An electron in a layer with image forces, an electric field and a Robin wall: Temple and Lehmann bounds

In effective atomic units, H = −½ d²/dz² − 0.25/z + 0.005z acts in the 1D continuum region 0 < z < 10, with ψ = 0 at z = 0 and ∂ψ/∂z = −0.25ψ at z = 10. The 1/z term is the attraction to an image charge. The electric force is 0.005, towards the left wall. Enclose E, the second level.

Bounds, including intermediate ones, are rounded outwards (lower ones down, upper ones up). Gaps and percentages come from the printed numbers.

If E < ρ ≤ E₃, the third level, then (H − E)(H − ρ) ≥ 0. That gives Temple's E ≥ ⟨H⟩ − variance/(ρ − ⟨H⟩) whenever ⟨H⟩ < ρ. A polynomial with two nodes whose local energy Hψ/ψ is proved to exceed 0.275 shows that E₃ does too. Rounding down, take ρ = 0.27.

Put z = 10x and write ψ = f(x). On 0 < x < 1,
  Hf = [−x f″ − (5 − 10x²)f]/(200x).
The measure is dx, and f needs f(0) = 0 and f′(1) = −(5/2)f(1). The first three basis functions are
  f₁ = 9x − 7x²,  Hf₁ = −31/200 + (7/40)x + (9/20)x² − (7/20)x³
  f₂ = 11x² − 9x³,  Hf₂ = −11/100 − (1/200)x + (9/40)x² + (11/20)x³ − (9/20)x⁴
  f₃ = 13x³ − 11x⁴,  Hf₃ = −(39/100)x + (67/200)x² + (11/40)x³ + (13/20)x⁴ − (11/20)x⁵
i, j | ⟨fᵢ, fⱼ⟩ | ⟨fᵢ, Hfⱼ⟩ | ⟨Hfᵢ, Hfⱼ⟩
1, 1 | 53/10 | 7/160 | 973/120000
1, 2 | 73/20 | 7/100 | 30403/3360000
2, 2 | 97/35 | 1361/14000 | 18617/1680000
1, 3 | 41/15 | 1481/21000 | 19571/2520000
2, 3 | 53/24 | 2069/21000 | 111449/10080000
3, 3 | 463/252 | 53099/504000 | 56239/4200000

The 2×2 secular equation 340000ε² − 31232ε − 161 = 0 has roots −0.0048942 and 0.096754 (rounded up), so E ≤ 0.096754. Lehmann's vector, which maximizes the Temple bound, is near
  f = 3f₁ − 5f₂ = 27x − 76x² + 45x³,
  Hf = 17/200 + (11/20)x + (9/40)x² − (19/5)x³ + (9/4)x⁴,
with ⟨H⟩ = 811/8384 ≈ 0.096732 and variance 0.0011374. Subtracting 0.0011374/0.17327 ≈ 0.006564 gives E ≥ 0.09016.
The 3×3 secular equation ε³ − 0.374142ε² + 0.0242316ε + 1.69200e-4 ≈ 0 has roots −0.0063495, 0.092543 and 0.28795 (rounded up), so E ≤ 0.092543. Lehmann's vector is near
  f = 5f₁ − 9f₂ + f₃ = 45x − 134x² + 94x³ − 11x⁴,
  Hf = 43/200 + (53/100)x + (14/25)x² − (257/40)x³ + (47/10)x⁴ − (11/20)x⁵,
with ⟨H⟩ ≈ 0.09523 and variance 8.705e-4. Subtracting 8.705e-4/0.1748 ≈ 0.00498 gives E ≥ 0.09025.

More polynomials close the gap, which is given relative to Δ = E₃ − E ≈ 0.184:
functions | Ritz upper | Temple with Ritz's vector | Lehmann lower | gap/Δ | seconds
2 | 0.0968 | 0.0901 | 0.0901 | 0.036 | 0.002
3 | 0.0926 | 0.0883 | 0.0902 | 0.013 | 0.003
4 | 0.09208 | 0.09132 | 0.09196 | 6.5e-4 | 0.004
5 | 0.0919981 | 0.0919956 | 0.0919968 | 7.1e-6 | 0.005
7 | 0.091997939 | 0.091997878 | 0.091997908 | 1.7e-7 | 0.008
9 | 0.091997937164 | 0.091997937067 | 0.091997937124 | 2.2e-10 | 0.01

At ρ = 0.27, raising the lower bound from 0.0902 to 0.091997937124 closes 75% of the 3-function gap.

Local-energy bounds on the same level as the outer wall moves:
outer wall's z | lower | upper
7 | 0.17800 | 0.17801
9 | 0.10952 | 0.10953
10 | 0.09199 | 0.09200
13 | 0.06755 | 0.06756